C₂¹¹⁺ at a bond length of 1, lowest σu state: bounding the mean distance from a nucleus from both sides by a moment bootstrap

An electron moves around two fixed nuclei on the z axis: A, of charge 6, at z = −0.5, and B, of charge 6, at z = 0.5. Its distances are a from A and b from B. E is the lowest level with angular momentum 0 about the z axis that is odd in z. In atomic units, without the constant Coulomb energy between A and B,
  H = −∇²/2 + V, with V = −6/a − 6/b.
Take it as known from a trial state that E ≤ −23.6631. The trial state's other means are not bounds, however. The task is to bound the mean distance from a nucleus in the exact state, without a basis set.

The configurations are |a − b| ≤ 1 ≤ a + b. Let c = (a² + b² − 1)/(2ab), the cosine of the angle between the directions to A and B. Also z = (a² − b²)/2. The lowest state is unique and has no nodes beyond those that its symmetry forces, so it is χ times a function of a and b that is symmetric in a and b, where χ = z. As ∇²χ = 0, ∇²(χf) = χΔf, where Δf = ∇²f + 2∇χ·∇f/χ. Then
  |∇a|² = 1, |∇b|² = 1, ∇a·∇b = c, Δa = 1/(az) + 4/a, Δb = 4/b − 1/(bz).
The quantity to bound is the mean of O = a/2 + b/2. In the trial state, which comes from a large variational calculation, this mean is about 0.633 (computed).

Let ψ be the lowest state, ⟨X⟩ the mean of X with weight |ψ|², and g = ∇ ln(ψ/χ). For any function f, ⟨f(H − E)⟩ = 0, which after integrating by parts reads
  ⟨f|g|²/2 + f(V − E) − Δf/4⟩ = 0.
For any vector field Y, integrating by parts gives
  ⟨Y·g + div Y/2⟩ = 0,
where div includes the weight |χ|², so that div(h∇v) = ∇h·∇v + hΔv. Here Y and ∇f must stay bounded near the charges, have no jumps, and grow at most like a power, so that no boundary term is left. The bootstrap keeps a few of these identities, forgets that they come from a wave function, and allows any probability distribution of the configuration and of g that satisfies them. The bound is the most extreme mean of any allowed distribution. An identity that this distribution already satisfies can't improve it alone. One that it violates may not either, if other distributions tie with it. To prove a bound, add the identities with multipliers, so that f and Y become sums. Completing the square in g gives
  ⟨f(V − E) − Δf/4 + div Y/2 − |Y|²/(2f)⟩ ≤ 0, provided that f ≥ 0.
As f ≥ 0, this stays true with E raised to −23.6631. Call the function in these brackets U. Then if O + U ≥ C everywhere, ⟨O⟩ ≥ C, and if O − U ≤ C everywhere, ⟨O⟩ ≤ C. “Proved” means that this was verified rigorously for all configurations by Bernstein subdivision. Proved bounds are rounded outwards. Limits are for ε → 0⁺, and a vanishing probability can still add to a mean that is large there. The distributions are rounded, so they meet even the kept identities only to within about 3% of their terms.

Each round scans a list of 16 simple identities for single additions, taking each f with its matching Y. It also looks for groups, by adding all the identities up to some degree and, if they gain, dropping the least useful in turn. It sets aside additions that gain too little, are numerically doubtful, or would bring more than 6 new identities or 14 in all. Of the rest it keeps the one with the largest estimate of ln(old gap/new gap)/(n + 1), even if another has a better bound. Here n is the number of identities added, and the gap is to the trial state's mean of O. Any other additions shown are picked afterwards, and only if their bounds are worse and don't nearly tie. The tests on the distributions also come afterwards, and play no part in the choice.

First the lower bound. Start with (1) and (2):
  (1) f = 1: ⟨|g|²⟩/2 − 6⟨1/a⟩ − 6⟨1/b⟩ − E = 0.
  (2) Y = ∇a + ∇b: ⟨∇a·g⟩ + ⟨∇b·g⟩ + ⟨1/(az)⟩/2 − ⟨1/(bz)⟩/2 + 2⟨1/a⟩ + 2⟨1/b⟩ = 0.
With f = 0.0007 and Y = 0.006∇a + 0.006∇b, ⟨O⟩ ≥ 0.522 is proved.

Round 1. Some of the candidate identities:
  (3) f = a²b + ab²: ⟨(a²b + ab²)|g|²⟩/2 + ⟨a²/(bz)⟩/4 + ⟨a/z⟩/2 − ⟨b²/(az)⟩/4 − ⟨b/z⟩/2 − ⟨a²/b⟩ − 5⟨a⟩/2 − ⟨b²/a⟩ − 5⟨b⟩/2 − 6⟨a²⟩ − 12⟨ab⟩ − ⟨ac⟩ − 6⟨b²⟩ − ⟨bc⟩ − E⟨a²b + ab²⟩ = 0.
  (4) Y = a²b∇b + ab²∇a: ⟨ab²∇a·g⟩ + ⟨a²b∇b·g⟩ − ⟨a²/z⟩/2 + ⟨b²/z⟩/2 + 5⟨a²⟩/2 + 5⟨b²⟩/2 + 2⟨abc⟩ = 0.
  (5) Y = a²b∇a + ab²∇b: ⟨a²b∇a·g⟩ + ⟨ab²∇b·g⟩ + 6⟨ab⟩ + ⟨a²c⟩/2 + ⟨b²c⟩/2 = 0.
  (6) f = a + b: ⟨(a + b)|g|²⟩/2 − ⟨1/(az)⟩/4 + ⟨1/(bz)⟩/4 − ⟨1/a⟩ − ⟨1/b⟩ − 12 − 6⟨a/b⟩ − 6⟨b/a⟩ − E⟨a + b⟩ = 0.
  (7) Y = a∇b + b∇a: ⟨b∇a·g⟩ + ⟨a∇b·g⟩ − ⟨a/(bz)⟩/2 + ⟨b/(az)⟩/2 + 2⟨a/b⟩ + 2⟨b/a⟩ + ⟨c⟩ = 0.
  (8) Y = a∇a + b∇b: ⟨a∇a·g⟩ + ⟨b∇b·g⟩ + 5 = 0.
Adding identities to those kept so far would give (computed):
  (3), (4) and (5): no gain (meaning under about 1% of what is left to gain)
  (6), (7) and (8): ⟨O⟩ ≥ 0.585
Keep (6), (7) and (8). Leaving one of them out would give, for example (computed):
  (6) and (7) alone: ⟨O⟩ ≥ 0.573
  (6) and (8) alone: ⟨O⟩ ≥ 0.554
With f = 0.0285 + 0.0001a + 0.0001b and Y = (0.12 − 0.05a + 0.06b)∇a + (0.12 + 0.06a − 0.05b)∇b, ⟨O⟩ ≥ 0.583 is proved.
The allowed distribution with the smallest ⟨O⟩ is about this one (computed), which no wave function has:
  probability 0.61 at a = 1.114, b = 0.162 (on the side of B), with g = −2.59∇a − 6.24∇b
  probability 0.39 at a = 0.875, b = 0.125 (between A and B, on the side of B), with g = −2.93∇a − 5.81∇b

Round 2. Some of the candidate identities, tested on this distribution with E = −23.6631:
  (9) f = a² + b²: ⟨(a² + b²)|g|²⟩/2 − 5 − 6⟨a²/b⟩ − 6⟨a⟩ − 6⟨b²/a⟩ − 6⟨b⟩ − E⟨a² + b²⟩ = 0.
    Here the left side is 28.2 − 5.0 − 42.4 − 6.1 − 0.1 − 0.9 + 25.5 ≈ −0.8.
  (10) Y = a²∇b + b²∇a: ⟨b²∇a·g⟩ + ⟨a²∇b·g⟩ − ⟨a²/(bz)⟩/2 + ⟨b²/(az)⟩/2 + 2⟨a²/b⟩ + 2⟨b²/a⟩ + ⟨ac⟩ + ⟨bc⟩ = 0.
    Here the left side is −0.10 − 7.0 − 7.0 + 0.02 + 14.1 + 0.04 + 0.2 + 0.02 ≈ 0.3.
  (11) Y = a²∇a + b²∇b: ⟨a²∇a·g⟩ + ⟨b²∇b·g⟩ + ⟨a/z⟩/2 − ⟨b/z⟩/2 + 3⟨a⟩ + 3⟨b⟩ = 0.
    Here the left side is −4.60 − 0.15 + 1.01 − 0.15 + 3.06 + 0.44 ≈ −0.39.
  (12) f = a³ + b³: ⟨(a³ + b³)|g|²⟩/2 − 3⟨a/z⟩/4 + 3⟨b/z⟩/4 − 9⟨a⟩/2 − 9⟨b⟩/2 − 6⟨a³/b⟩ − 6⟨a²⟩ − 6⟨b³/a⟩ − 6⟨b²⟩ − E⟨a³ + b³⟩ = 0.
    Here the left side is 30.5 − 1.5 + 0.2 − 4.6 − 0.7 − 43.8 − 6.3 − 0.02 − 0.1 + 26.2 ≈ −0.1.
  (13) Y = a³∇b + b³∇a: ⟨b³∇a·g⟩ + ⟨a³∇b·g⟩ − ⟨a³/(bz)⟩/2 + ⟨b³/(az)⟩/2 + 2⟨a³/b⟩ + 2⟨b³/a⟩ + 3⟨a²c⟩/2 + 3⟨b²c⟩/2 = 0.
    Here the left side is −0.02 − 7.6 − 7.1 + 0.003 + 14.6 + 0.006 + 0.4 + 0.009 ≈ 0.3.
  (14) Y = a³∇a + b³∇b: ⟨a³∇a·g⟩ + ⟨b³∇b·g⟩ + ⟨a²/z⟩/2 − ⟨b²/z⟩/2 + 7⟨a²⟩/2 + 7⟨b²⟩/2 = 0.
    Here the left side is −5.33 − 0.02 + 1.02 − 0.02 + 3.69 + 0.08 ≈ −0.58.
  (15) f = ab: ⟨ab|g|²⟩/2 + ⟨a/(bz)⟩/4 − ⟨b/(az)⟩/4 − ⟨a/b⟩ − ⟨b/a⟩ − 6⟨a⟩ − 6⟨b⟩ − ⟨c⟩/2 − E⟨ab⟩ = 0.
    Here the left side is 4.01 + 3.55 − 0.07 − 6.92 − 0.14 − 6.12 − 0.89 − 0.03 + 3.61 ≈ −3.00.
  (16) Y = ab∇a + ab∇b: ⟨ab∇a·g⟩ + ⟨ab∇b·g⟩ − ⟨a/z⟩/2 + ⟨b/z⟩/2 + ⟨a(5 + c)⟩/2 + ⟨b(5 + c)⟩/2 = 0.
    Here the left side is −0.67 − 1.02 − 1.01 + 0.15 + 2.63 + 0.38 ≈ 0.46.
Adding identities to those kept so far would give (computed):
  (9), (10) and (11): ⟨O⟩ ≥ 0.615
  (12), (13) and (14): ⟨O⟩ ≥ 0.614
  (15) and (16): ⟨O⟩ ≥ 0.595
Keep (9), (10) and (11). Leaving one of them out would give, for example (computed):
  (9) and (11) alone: ⟨O⟩ ≥ 0.613
  (9) and (10) alone: ⟨O⟩ ≥ 0.608
With f = 0.0579 − 0.037a − 0.037b + 0.0131a² + 0.0131b² and Y = (0.2057 − 0.185a − 0.05b + 0.06a² + 0.03b²)∇a + (0.2057 − 0.05a − 0.185b + 0.03a² + 0.06b²)∇b, ⟨O⟩ ≥ 0.6147 is proved.
The allowed distribution with the smallest ⟨O⟩ is about this one (computed), which no wave function has:
  probability 0.57 at a = 1.019, b = 0.268 (on the side of B), with g = −2.75∇a − 5.66∇b
  probability 0.23 at a = 0.88, b = 0.12 (between A and B, on the side of B), with g = −2.68∇a − 5.24∇b
  probability 0.2 at a = 1.167, b = 0.167 (on the axis, on the side of B), with g = −2.39∇a − 5.94∇b
  probability 1.2ε at a = 1 + ε, b = ε (at B), with g = −2.37∇a − 5.46∇b
  probability 0.0037ε² at a = 1/ε + 1, b = 1/ε (far away, on the axis, on the side of B), with g = −3.44∇a − 3.44∇b

Round 3. Some of the candidate identities, tested on this distribution with E = −23.6631:
  (15) as above.
    Here the left side is 5.09 + 3.35 − 0.11 − 6.45 − 0.21 − 6.10 − 1.28 − 0.04 + 5.27 ≈ −0.48.
  (12) as above.
    Here the left side tends to +∞.
  (3) as above.
    Here the left side tends to +∞.
  (4) as above.
    Here the left side tends to −∞.
  (5) as above.
    Here the left side tends to −∞.
  (13) as above.
    Here the left side tends to −∞.
  (14) as above.
    Here the left side tends to −∞.
  (16) as above.
    Here the left side is −0.89 − 1.38 − 1.04 + 0.22 + 2.62 + 0.55 ≈ 0.08.
Adding identities to those kept so far would give (computed):
  (3), (4) and (5): ⟨O⟩ ≥ 0.6165
  (12), (13) and (14): ⟨O⟩ ≥ 0.6171
  (16): no gain
  (3), (12) and (15): ⟨O⟩ ≥ 0.6242
  (15) and (16): no gain
Keep (3), (12) and (15). Leaving one of them out would give, for example (computed):
  (12) and (15) alone: ⟨O⟩ ≥ 0.6169
  (3) and (15) alone: ⟨O⟩ ≥ 0.6221
With f = 0.058435 + 0.0135a + 0.0135b − 0.027a² − 0.1ab − 0.027b² + 0.009a³ + 0.03a²b + 0.03ab² + 0.009b³ and Y = (0.3605 − 0.36a − 0.085b + 0.12a² + 0.02b²)∇a + (0.3605 − 0.085a − 0.36b + 0.02a² + 0.12b²)∇b, ⟨O⟩ ≥ 0.6239 is proved.
One more round was tried, but did not end in a better proved bound.

Now the upper bound. Start with (1) and (2).
No bound is found with these alone, so the search first adds (6) and (7).
With f = −0.0108 + 0.0287a + 0.0287b and Y = (0.03 + 0.1b)∇a + (0.03 + 0.1a)∇b, ⟨O⟩ ≤ 0.666 is proved.
The allowed distribution with the largest ⟨O⟩ is about this one (computed), which no wave function has:
  probability 0.657 at a = 0.98, b = 0.128 (on the side of B), with g = −2.04∇a − 6.1∇b
  probability 0.32 at a = 1.29, b = 0.29 (on the axis, on the side of B), with g = −1.71∇a − 4.6∇b
  probability 0.023 at a = 2.6, b = 1.6 (on the axis, on the side of B), with g = −1.73∇a − 2.64∇b

Round 1. Some of the candidate identities, tested on this distribution with E = −23.6631:
  (9) as above.
    Here the left side is 25.7 − 5.0 − 41.2 − 6.7 − 0.3 − 1.3 + 33.5 ≈ 4.7.
  (11) as above.
    Here the left side is −4.97 − 0.49 + 0.96 − 0.16 + 3.35 + 0.64 ≈ −0.67.
  (8) as above.
    Here the left side is −3.82 − 1.24 + 5.00 ≈ −0.06.
  (10) as above.
    Here the left side is −0.4 − 7.8 − 6.4 + 0.03 + 13.7 + 0.1 + 0.4 + 0.1 ≈ −0.3.
Adding identities to those kept so far would give (computed):
  (8): no gain
  (9), (10) and (11): ⟨O⟩ ≤ 0.640
Keep (9), (10) and (11). Leaving one of them out would give, for example (computed):
  (9) and (11) alone: ⟨O⟩ ≤ 0.651
  (9) and (10) alone: ⟨O⟩ ≤ 0.648
With f = −0.00723 + 0.0165a + 0.0165b + 0.016a² + 0.016b² and Y = (0.0299 + 0.05b + 0.027a² + 0.08b²)∇a + (0.0299 + 0.05a + 0.08a² + 0.027b²)∇b, ⟨O⟩ ≤ 0.6402 is proved.
The allowed distribution with the largest ⟨O⟩ is about this one (computed), which no wave function has:
  probability 0.76 at a = 0.96, b = 0.2 (on the side of B), with g = −2.49∇a − 5.59∇b
  probability 0.24 at a = 1.33, b = 0.33 (on the axis, on the side of B), with g = −2.05∇a − 4.8∇b
  probability 1.6ε at a = 1 + ε, b = ε (at B), with g = −2.25∇a − 6.33∇b

Round 2. Some of the candidate identities, tested on this distribution with E = −23.6631:
  (12) as above.
    Here the left side is 25.2 − 1.5 + 0.3 − 4.7 − 1.0 − 40.0 − 6.7 − 0.08 − 0.3 + 29.6 ≈ 0.8.
  (13) as above.
    Here the left side is −0.07 − 7.5 − 6.4 + 0.01 + 13.3 + 0.03 + 0.5 + 0.03 ≈ −0.1.
  (14) as above.
    Here the left side is −5.17 − 0.09 + 1.05 − 0.05 + 3.94 + 0.20 ≈ −0.12.
  (15) as above.
    Here the left side is 5.00 + 3.16 − 0.11 − 6.22 − 0.22 − 6.29 − 1.39 − 0.08 + 5.95 ≈ −0.20.
  (16) as above.
    Here the left side is −1.00 − 1.50 − 1.02 + 0.22 + 2.75 + 0.61 ≈ 0.06.
  (8) as above.
    Here the left side is −3.60 − 1.35 + 5.00 ≈ 0.05.
Adding identities to those kept so far would give (computed):
  (15) and (16): ⟨O⟩ ≤ 0.6389
  (8): ⟨O⟩ ≤ 0.6394
  (12), (13) and (14): ⟨O⟩ ≤ 0.6370
Keep (12), (13) and (14). Leaving one of them out would give, for example (computed):
  (12) and (13) alone: ⟨O⟩ ≤ 0.6373
  (12) and (14) alone: ⟨O⟩ ≤ 0.6373
With f = −0.01318 + 0.0166a + 0.0166b + 0.0183a² + 0.0183b² + 0.002a³ + 0.002b³ and Y = (−0.0003 + 0.071b + 0.077a² + 0.05b² − 0.02a³ + 0.03b³)∇a + (−0.0003 + 0.071a + 0.05a² + 0.077b² + 0.03a³ − 0.02b³)∇b, ⟨O⟩ ≤ 0.6373 is proved.
The allowed distribution with the largest ⟨O⟩ is about this one (computed), which no wave function has:
  probability 0.62 at a = 0.94, b = 0.178 (on the side of B), with g = −2.75∇a − 5.79∇b
  probability 0.17 at a = 1.17, b = 0.47 (on the side of B), with g = −2.59∇a − 4.6∇b
  probability 0.13 at a = 1.34, b = 0.34 (on the axis, on the side of B), with g = −2.22∇a − 4.85∇b
  probability 0.08 at a = 1.04, b = 0.04 (on the axis, on the side of B), with g = −2.36∇a − 6.02∇b

Round 3. Some of the candidate identities, tested on this distribution with E = −23.6631:
  (15) as above.
    Here the left side is 5.21 + 3.22 − 0.11 − 6.29 − 0.22 − 6.23 − 1.43 − 0.07 + 6.15 ≈ 0.23.
  (16) as above.
    Here the left side is −1.05 − 1.53 − 1.04 + 0.23 + 2.71 + 0.63 ≈ −0.05.
  (8) as above.
    Here the left side is −3.68 − 1.38 + 5.00 ≈ −0.06.
Adding identities to those kept so far would give (computed):
  (8), (15) and (16): ⟨O⟩ ≤ 0.6351
  (8): ⟨O⟩ ≤ 0.6363
Keep (8), (15) and (16). Leaving one of them out would give, for example (computed):
  (15) and (16) alone: ⟨O⟩ ≤ 0.6361
  (8) and (15) alone: ⟨O⟩ ≤ 0.6358
  (8) and (16) alone: ⟨O⟩ ≤ 0.6360
With f = 0.008105 − 0.02592a − 0.02592b + 0.0273a² + 0.035ab + 0.0273b² + 0.0056a³ + 0.0056b³ and Y = (0.03906 − 0.13a − 0.114b + 0.1714a² + 0.11ab + 0.14b² − 0.04a³ + 0.03b³)∇a + (0.03906 − 0.114a − 0.13b + 0.14a² + 0.11ab + 0.1714b² + 0.03a³ − 0.04b³)∇b, ⟨O⟩ ≤ 0.6352 is proved.

Round 4. Adding identities to those kept so far would give (computed):
  (4): ⟨O⟩ ≤ 0.63463
  (5): ⟨O⟩ ≤ 0.63507
Keep (4). With f = 0.004389 − 0.02187a − 0.02187b + 0.0226a² + 0.036ab + 0.0226b² + 0.006a³ + 0.006b³ and Y = (0.0144 − 0.09a − 0.0736b + 0.136a² + 0.08ab + 0.093b² − 0.03a³ + 0.022ab² + 0.04b³)∇a + (0.0144 − 0.0736a − 0.09b + 0.093a² + 0.08ab + 0.136b² + 0.04a³ + 0.022a²b − 0.03b³)∇b, ⟨O⟩ ≤ 0.63467 is proved.

Together, 0.6239 ≤ ⟨O⟩ ≤ 0.63467.